Heat-bath dynamics of the paths of a 3-state Markov chain

A doubly infinite sequence of the letters a, b, c is a stationary Markov chain, whose transition matrix is [[3,1,0], [2,1,1], [2,2,0]]/4. At rate 1 each site is redrawn given all the others. Bound the generator's gap Δ in equilibrium.

All bounds are rounded outwards (lower ones down, upper ones up). The percentage width comes from the printed bounds, as does the percentage after “at least”, which is rounded down.

Minus the generator is H = Σhᵢ, with projectors hᵢ = 1 − (conditional average over site i). In each context, with a dot for that site, the odds of a:b:c are
9:2:0 in a·a
3:1:0 in a·b
3:1:1 in b·a
2:1:2 in b·b
3:2:0 in c·a
1:1:0 in c·b
Elsewhere its value is forced.
The moves connect all fillings of 2 or more sites, so only constants are invariant.

Path coupling gives Δ ≥ κ if a one-site difference between two copies always heals faster, by κ, than it spreads. The same update rule extends to forbidden configurations, so the copies may pass through those. The difference heals at rate 1, and spreads at the total variation by which it shifts a neighbour's law. When the site beyond is a, b, c, that is:
difference | left | right | worst total
a/b | 3/44, 1/5, 1/10 | 12/55, 2/5, 0 | 3/5
a/c | 9/11, 4/5, 3/5 | 12/55, 1/4, 0 | 47/44
b/c | 3/4, 4/5, 1/2 | 1/5, 2/5, 0 | 6/5
So κ = 1 − 6/5 = −1/5, which fails.

H² is H plus anticommutators, and only nearby ones can be negative. They obey {hᵢ,hⱼ} ≥ −c(hᵢ + hⱼ), with c the largest canonical correlation below 1 between the two sites, given the rest. The leading cases, one for each nonzero value:
context | joint weights | c²
a··a | [[27,6,0], [6,2,2], [0,0,0]] | 0.165
a··b | [[9,3,0], [2,1,2], [0,0,0]] | 57/176
b··a | [[9,2,0], [3,1,1], [3,2,0]] | (275x − 12)(25x − 4) = 0, x = 4/25
b··b | [[6,2,0], [2,1,2], [2,2,0]] | (20x − 1)(25x − 8) = 0, x = 8/25
c··a | [[9,2,0], [6,2,2], [0,0,0]] | 67/550
c··b | [[3,1,0], [2,1,2], [0,0,0]] | 47/200
So c ≤ 0.57: H² ≥ (1 − 2c)H has coefficient −0.14 and fails.

The transfer matrix on a, b, c is [[3,1,0], [2,1,1], [2,2,0]]/4. From (4x + 1)(4x − 1)(x − 1) = 0 its top eigenvalue is 1, with left vector (10, 4, 1) and right (1, 1, 1). So P(aa) = 1/2, P(ab) = 1/6, P(ba) = 2/15, P(bb) = 1/15, P(bc) = 1/15, P(ca) = 1/30, P(cb) = 1/30.

Upper bounds. A test function Σₓe^(ikx)uₓ gives Δ ≤ f/S, its Dirichlet form over its variance, per site. Below, [w] is 1 where the string w occurs and 0 elsewhere. For u = [a] − [c] at k = 0, f sums probability × rate × |change|² over one direction of each move that contributes: (c→a)a 1/30 × 3/5 × 4; (c→a)b 1/30 × 2/5 × 4; (c→b) 1/15 × 1/5 × 1; a(b→a)a 1/12 × 9/11 × 1; a(b→a)b 1/24 × 3/4 × 1; b(b→a)a 1/30 × 3/5 × 1; b(b→a)b 1/60 × 2/5 × 1; c(b→a)a 1/60 × 3/5 × 1; c(b→a)b 1/120 × 1/2 × 1. S is the Fourier sum of the covariances at all distances. The best few distinct bounds from each length of string, with k the best multiple of π/2 or π/3 for each u:
u | mean | covariance at distance 0, 1, … | k | S | f | Δ ≤
[a] | 2/3 | 2/9, 1/18, 1/72 | 0 | 10/27 | 0.1736 | 0.469
[a] − [b] | 2/5 | 58/75, 8/75, 29/600 | 0 | 138/125 | 1337/2200 | 0.551
[a] − [c] | 3/5 | 28/75, 8/75, 7/300 | 0 | 244/375 | 101/352 | 0.441
[b] − [c] | 1/5 | 22/75, −11/150, 11/600 | π | 22/45 | 1997/8800 | 0.465
[aa] | 1/2 | 1/4, 1/8, 1/32 | 0 | 7/12 | 623/1760 | 267/440
[bc] | 1/15 | 14/225, −1/225, 7/1800 | π | 2/25 | 7/150 | 7/12
[aaa] | 3/8 | 15/64, 9/64, 9/128 | 0 | 45/64 | 3609/7040 | 401/550
[bcb] | 1/30 | 29/900, −1/900, 11/3600 | π | 37/900 | 41/1200 | 123/148
Optimizing u on 2, 3, 4, 5, 6 sites (4, 10, 24, 58, 140 parameters, 0.1 s) gives Δ ≤ 0.433, 0.4230, 0.42236, 0.42230, 0.42229 at k = π.

Lower bounds. Let εₘ be the least nonzero level of m consecutive terms with the worst fixed boundary. Terms more than 1 apart commute, so their products are ≥ 0, and ‖h‖ ≤ 1. Squaring the block and adding its translates, as Knabe did, then gives Δ ≥ (mεₘ − 1)/(m − 1). Gosset and Mozgunov's weights j(m + 1 − j) on the terms give (28/27)(ε₆ − 3/28) at m = 6. A semidefinite program also finds a γ for which H² − γH splits into positive m-term pieces and positive distant products, so Δ ≥ γ.
m | largest matrix | εₘ ≥ | that boundary | Knabe | Gosset–Mozgunov | unknowns in the program | γ | seconds
2 | 7 | 0.4309 | a…b | none | none | 10 | 0.297 | 0.04
3 | 17 | 0.4191 | b…b | 0.128 | 0.165 | 87 | 0.406 | 0.06
4 | 41 | 0.4112 | c…b | 0.214 | 0.251 | 577 | 0.4192 | 0.3
5 | 99 | 0.4058 | b…b | 0.257 | 0.287 | 3532 | 0.42185 | 11
6 | 239 | 0.4058 | b…c | 0.286 | 0.309 | – | not run | 0.1

So 0.42185 ≤ Δ ≤ 0.42229, a width of 0.10% of the upper bound. The level ε₆ ≤ 0.4059, with 2, 11, 15, 39, 33, ≈0% of its energy on successive terms, lies at least 3.7% below Δ: the ends put it inside the bulk gap.